Dicke model of 2 + 5 qubits

Qubits with Pauli matrices X, Y, Z form groups of N = 2 and 5, and Σₛ sums over group s. They couple to an untruncated mode through q = a + a† and yₛ = ΣₛXᵢ/√Nₛ. In units of a's quantum,
H = a†a + 0.25Σ₁Zᵢ + 0.75Σ₂Zᵢ + 0.4qy₁ + 0.3qy₂.
Enclose the ground energy E over all spin sectors, and ⟨q²⟩.

Bounds are rounded outwards (lower ones down, upper ones up), and product states' energies are rounded up. Gaps come from the printed numbers.

With |A|² = A†A, a†a = |a − a†|²/4 + q²/4 − 1/2, so the commuting coordinates x = (q, y₁, y₂) have the potential xᵀKx/4, with K = [1, 0.8, 0.6; 0.8, 0, 0; 0.6, 0, 0]. The qubits' splittings are Δ = 0.5, 1.5. If each group were an oscillator (Holstein–Primakoff), the squared frequencies would be the eigenvalues of diag(1, 0.5, 1.5)(K + diag(0, 0.5, 1.5)), so z³ − 3.5z² + 2.2025z + 0.2925 = 0 and z ≈ −0.112, 0.997, 2.61. A negative root means that ⟨X⟩ = 0 is unstable at large N, so there is no estimate. A product state with ⟨X⟩ = 0.802, 0.207, and each mode in its best Gaussian state, gives E ≤ −4.318. Ritz's method on 558 permutation-symmetric states about ⟨X⟩ = 0 gives E ≤ −4.464, a gain of C ≈ 0.146.

From below, subtract |A|²/4 for one operator A on each mode and each qubit, as if the ground state were a Gaussian in x.
For a: A = (a − a†) + 0.886q + 0.7y₁ + 0.266y₂. Its commutator leaves (0.886 − 1)/2 = −0.057.
For a qubit of group 1: A = −icY + 0.96(X − y₁/√2) + (0.339q + 0.643y₁ − 0.051y₂)/√2. Its own X has the weight 0.96 + (0.643 − 0.96)/2 = 0.8015, so c = 0.5/0.8015 ≈ 0.62383 makes the commutator supply 0.25Z. In the sum over the group, Σ(X − y/√N)² = N − y² and its cross terms cancel, so the group costs 2(c² + 0.96²)/4 ≤ 0.656.
For a qubit of group 2: A = −icY + 1.247(X − y₂/√5) + (0.313q − 0.125y₁ + 1.216y₂)/√5. Its own X has the weight 1.247 + (1.216 − 1.247)/5 = 1.2408, so c = 1.5/1.2408 ≈ 1.2089, and the cost is 5(c² + 1.247²)/4 ≤ 3.771.
Let W's rows be the linear forms in x that end each A. What is left of K is
K + diag(0, 0.96², 1.247²) − WᵀW = [0.002114, 0.000948, 0.001005; 0.000948, 0.002526, −0.001407; 0.001005, −0.001407, 0.002996].
That is positive semidefinite, with the nonzero pivots 0.0021, 0.0021, 8.8e-4, so E ≥ −0.057 − 0.656 − 3.771 = −4.484.

With more digits, and with parts of W left out:
restriction | lower bound | gap/C | time
no x in the mode's A (adiabatic) | −4.819 | 2.4 | 10 ms
W diagonal | −5.260 | 5.5 | 10 ms
no q in the qubits' A | −4.582 | 0.81 | 10 ms
no y in the mode's A | −4.697 | 1.6 | 10 ms
no restriction | −4.482 | 0.12 | 10 ms

Re-optimized squares give H + 0.05q² ≥ −4.381 and H − 0.05q² ≥ −4.636. Subtracting E ≤ −4.464 and dividing shows 1.66 ≤ ⟨q²⟩ ≤ 3.44 in the ground state, where a's vacuum has 1.

With one thing changed, and C taken afresh in each row:
change | product state's ⟨X⟩ | its energy | oscillator estimate | E | gap/C
mode–qubit couplings × 0.25 | 0, 0 | −4.250000 | −4.259181 | [−4.259109, −4.259096] | 0.0014
× 0.5 | 0, 0 | −4.25000 | −4.29074 | [−4.28906, −4.28878] | 0.0072
× 0.75 | 0, 0 | −4.2500 | −4.3739 | [−4.3510, −4.3484] | 0.026
× 1.5 | 0.98, 0.614 | −5.160 | unstable | [−5.305, −5.221] | 1.4
× 2 | 0.995, 0.851 | −7.160 | unstable | [−7.275, −7.190] | 2.8
each N × 4 | 0.802, 0.207 | −17.274 | unstable | [−17.441, −17.379] | 0.59
each N × 20 | 0.802, 0.207 | −86.370 | unstable | [−86.534, −86.451] | 1.0